Four electrons in a harmonic trap with a barrier, in one dimension

Four electrons (ħ = m = 1) move in the continuum on the whole line, in the potential v(x) = 0.5x² + 5 exp(−(x − 0.5)²/0.25). They have the softened Coulomb repulsion w(r) = 2/√(r² + 0.25). E is the lowest singlet, and E′ the lowest triplet.

Bounds, including those on orbital energies and Onsager's cost, are rounded outwards (lower ones down, upper ones up). Gaps and the percentage recovered come from the printed numbers.

Cutting the line at ±6 with Neumann conditions can only lower E, and v ≥ 18.000 outside. With one, two, three or four electrons out there, their repulsion dropped and the rest bounded as below, the energy is at least 9.026 + 18.000 = 27.026, 4.489 + 2 × 18.000 = 40.489, 1.219 + 3 × 18.000 = 55.219 or 4 × 18.000 = 72.000. So a lower bound for |x| < 6 holds on the whole line, up to 27.026.

Inside the cuts, orbitals 1 to 6 have energies of at least 1.219, 2.451, 2.972, 4.416, 4.874, 6.155. Dropping w gives E ≥ 2 × 1.219 + 2 × 2.451 = 7.340.

Onsager: w is positive definite, so the four electrons with countercharges 0.9, 1.1, 0.8 and 0.7 at −1.75, −0.75, 1.25 and 2.25 have energy ≥ 0, self-terms included. In place of their repulsion, v gains 0.9w(|x + 1.75|) + 1.1w(|x + 0.75|) + 0.8w(|x − 1.25|) + 0.7w(|x − 2.25|), at a cost of ½(4 + 0.9² + 1.1² + 0.8² + 0.7²)w(0) + 1.55w(1) + 0.88w(2) + 1.49w(3) + 0.63w(4) ≤ 19.219. The new levels inside the cuts give E ≥ 2 × 7.601 + 2 × 7.958 − 19.219 = 11.899, recovering 55% of w's effect (about 8.32).

A preliminary trial state gives E ≤ 15.68. Bazley's inequality w ≥ P[P(w + c)⁻¹P]⁻¹P − c holds for any projection P and shift c > 0. If P keeps the orbital products with energy under the cutoff 15.68 + 6c, all others stay at or above 15.68, and a finite matrix gives the bound. Projected singly, the pairs in the orbitals (1,1,2,2), even or odd under exchange, would trade means for harmonic means:
pair | number | ⟨w⟩ | 1/⟨1/(w + 0.3)⟩ − 0.3
(1,1) even | 1 | 2.762 | 2.447
(1,2) odd | 3 | 0.925 − 0.036 ≈ 0.889 | 0.818
(1,2) even | 1 | 0.925 + 0.036 ≈ 0.961 | 0.841
(2,2) even | 1 | 2.689 | 2.207
First order is about 7.340 + 2.762 + 3 × 0.889 + 0.961 + 2.689 ≈ 16.419. The cutoff 17.48 keeps 170 singlets and gives 15.637. The best trial state's main configurations in the first eight orbitals have these uncertified weights.
orbitals | energy | in that matrix's lowest state | in the best trial state
(1,1,2,2) | 2 × 1.219 + 2 × 2.451 = 7.340 | 0.7013 | 0.6928
(1,2,2,3) | 1.219 + 2 × 2.451 + 2.972 = 9.093 | 0.1275 | 0.1276
(1,1,2,4) | 2 × 1.219 + 2.451 + 4.416 = 9.305 | 0.0581 | 0.0583
(1,2,2,5) | 1.219 + 2 × 2.451 + 4.874 = 10.995 | 0.0164 | 0.0170
(1,2,2,4) | 1.219 + 2 × 2.451 + 4.416 = 10.537 | 0.0160 | 0.0167
(1,1,2,5) | 2 × 1.219 + 2.451 + 4.874 = 9.763 | 0.0148 | 0.0151
(1,1,2,6) | 2 × 1.219 + 2.451 + 6.155 = 11.044 | 0.0132 | 0.0141
all others | – | 0.0527 | 0.0584

Rayleigh–Ritz with walls at ±6 gives upper bounds, and gaps are relative to w's effect, 8.32.
c | cutoff | Neumann states | lower | upper | gap | time
0.3 | 17.48 | 170 | 15.637 | 15.672 | 0.42% | 0.13 s
1 | 21.68 | 479 | 15.654 | 15.666 | 0.14% | 0.32 s
2 | 27.68 | 1463 | 15.6609 | 15.6641 | 0.038% | 2.7 s
So 15.6609 ≤ E ≤ 15.6641. The trial state has ⟨Σw⟩ ≈ 7.51 and largest natural occupations 1.946, 1.907, 0.090, 0.048.

The same method encloses the other states.
state | bound without w (inside the cuts) | main orbitals and weight | lower | upper | minus E
lowest triplet | 7.861 | (1,1,2,3), 66% | 16.1413 | 16.1474 | [0.4772, 0.4865]
lowest quintet | 11.058 | (1,2,3,4), 66% | 17.3928 | 17.3939 | [1.7287, 1.7330]
The ratio of the quintet's excitation energy to the triplet's lies in [3.553, 3.632].

Other repulsions give:
w | E | E′ − E
0.2/√(r² + 0.25) | [8.24086, 8.24140] | [0.52109, 0.52216]
0.5/√(r² + 0.25) | [9.5629, 9.5650] | [0.5165, 0.5207]
1/√(r² + 0.25) | [11.6906, 11.6976] | [0.5004, 0.5145]
3/√(r² + 0.25) | [19.1980, 19.2037] | [0.3563, 0.3760]